Closed-walk bounds for the Γ-matrix Kitaev model on a 3/8-depleted square lattice, K = (1, 1, 1)

Spins 3/2, each with five anticommuting Hermitian matrices Γ that square to 1, sit on an infinite square lattice with 3/8 of its sites removed. Its 2D cell has five sites (A, B, C, D1, D2), and B(−1,0) is B shifted by (−1,0) cells. Each cell's six bonds form three symmetry classes:
class 1, K₁ = 1: A–B, A–B(−1,0) (making chains)
class 2, K₂ = 1: C–D1, C–D2(0,1) (making three-site paths)
class 3, K₃ = 1: A–D1, A–D2 (making three-site paths)
A site uses a different Γ for each of its bonds in H = Σ K ΓᵢΓⱼ. Bound the ground-state energy per site, e, without assuming a flux sector.

Bounds are rounded outwards (lower ones down, upper ones up), and any percentage after “over” down. Gaps come from the printed bounds.

Kitaev's mapping turns H into free Majorana fermions with conserved bond signs uᵢⱼ = −uⱼᵢ = ±1. For the best signs, e = −⟨|ε|⟩/2, averaged over the eigenvalues ε of Mᵢⱼ = iKuᵢⱼ. Row sums show |ε| ≤ 4. The moments μₙ = ⟨εⁿ⟩ count closed walks, and odd loops cancel against their reverses. Let w₁, w₂ be the mean product of iu around these loops, from −1 (π flux) to 1:
w₁: A–B–A(1,0)–D1(1,0)–C(1,0)–D2(1,1)–A(1,1)–B(0,1)–A(0,1)–D2(0,1)–C–D1, one dodecagon a cell
w₂: A–B–A(1,0)–B(1,0)–A(2,0)–D1(2,0)–C(2,0)–D2(2,1)–A(2,1)–B(1,1)–A(1,1)–B(0,1)–A(0,1)–D2(0,1)–C–D1, one 16-site loop a cell
With ΣK² = 4 at A, 2 at B, 2 at C and 2 at D1,
  μ₂ = 12/5
  μ₄ = 52/5
  μ₆ = 264/5
  μ₈ = 1444/5
  μ₁₀ = 8232/5
  μ₁₂ = 48184/5 + (24/5)w₁
  μ₁₄ = 287264/5 + 112w₁
  μ₁₆ = 1735908/5 + 1600w₁ + (32/5)w₂

Per cell, M maps the amplitudes of three B and D sites onto only two A and C sites, so 1/5 of the modes are zero in every sector. Leaving those out makes μ₀ = 4/5. Cauchy–Schwarz gives e ≥ −√(μ₀μ₂)/2 ≥ −0.6929. An even polynomial that touches t = |ε| from above at 1 and 5/2 uses more:
  1475 + 2211t² − 272t⁴ + 16t⁶ − 3430t = (t − 1)²(2t − 5)²(59 + 28t + 4t²) ≥ 0.
Averaging gives 3430⟨|ε|⟩ ≤ 22512/5 for any flux. So e ≥ −804/1225 > −0.6564.

For a trial sector, take u = 1 along each bond as listed, but −1 on A–B and C–D1, repeated by (2,0) and (0,1). Then w₁ = −1 and w₂ = 1, and this sector has μ₄ = 52/5 and μ₆ = 264/5. Hölder's inequality gives e ≤ −√(μ₂³/μ₄)/2 ≤ −0.5764, and polynomials under |ε| of degree 8, 12, 16, 20 and 60 give −0.6301, −0.6434, −0.6468, −0.6484 and −0.6488. An uncertified band sum is −0.6488.

Any even polynomial above |ε| on [0, 4] bounds e from below once every loop is given its worst flux. A linear program picks one of each degree, and Sturm's theorem checks it. The last two columns describe the uncertified optimum, and like the gap they use the loop relations.
degree | loop types | e ≥ | with loop relations | relative gap to −0.6488 | touches at t | w₁, w₂
2 | 0 | −0.6929 | −0.6929 | 6.8% | 1.7 | –
4 | 0 | −0.6782 | −0.6782 | 4.5% | 1.6, 4.0 | –
6 | 0 | −0.6537 | −0.6537 | 0.76% | 1.2, 2.3 | –
8 | 0 | −0.6527 | −0.6527 | 0.60% | 1.1, 2.3, 4.0 | –
10 | 0 | −0.6498 | −0.6498 | 0.15% | 0.9, 1.8, 2.5 | –
12 | 1 | −0.6496 | −0.6496 | 0.12% | 0.9, 1.8, 2.4, 4.0 | −1
14 | 1 | −0.6491 | −0.6491 | 0.046% | 0.8, 1.5, 2.1, 2.5 | −1
16 | 2 | −0.6490 | −0.6490 | 0.031% | 0.8, 1.4, 2.1, 2.5 | −1, 1
18 | 2 | −0.6490 | −0.6489 | 0.015% | 0.8, 1.3, 1.9, 2.3, 2.5 | −1, 1
20 | 4 | −0.6490 | −0.6489 | 0.015% | 0.8, 1.3, 1.9, 2.3, 2.5 | −1, 1
The 8 loop relations at degree 20 are the linear inequalities that follow when two loops' signs fix that of a third.

The best lower bound is the table's entry for degree 18 with loop relations, from a separate polynomial that isn't printed. So −0.6489 ≤ e ≤ −0.6488. At degree 20 with the loop relations, w₁ ≥ −0.37 would force e ≥ −0.6487, so over 68% of those dodecagons have π flux; and w₂ ≤ −0.26 would force e ≥ −0.6487, so over 37% of those 16-site rings have zero flux.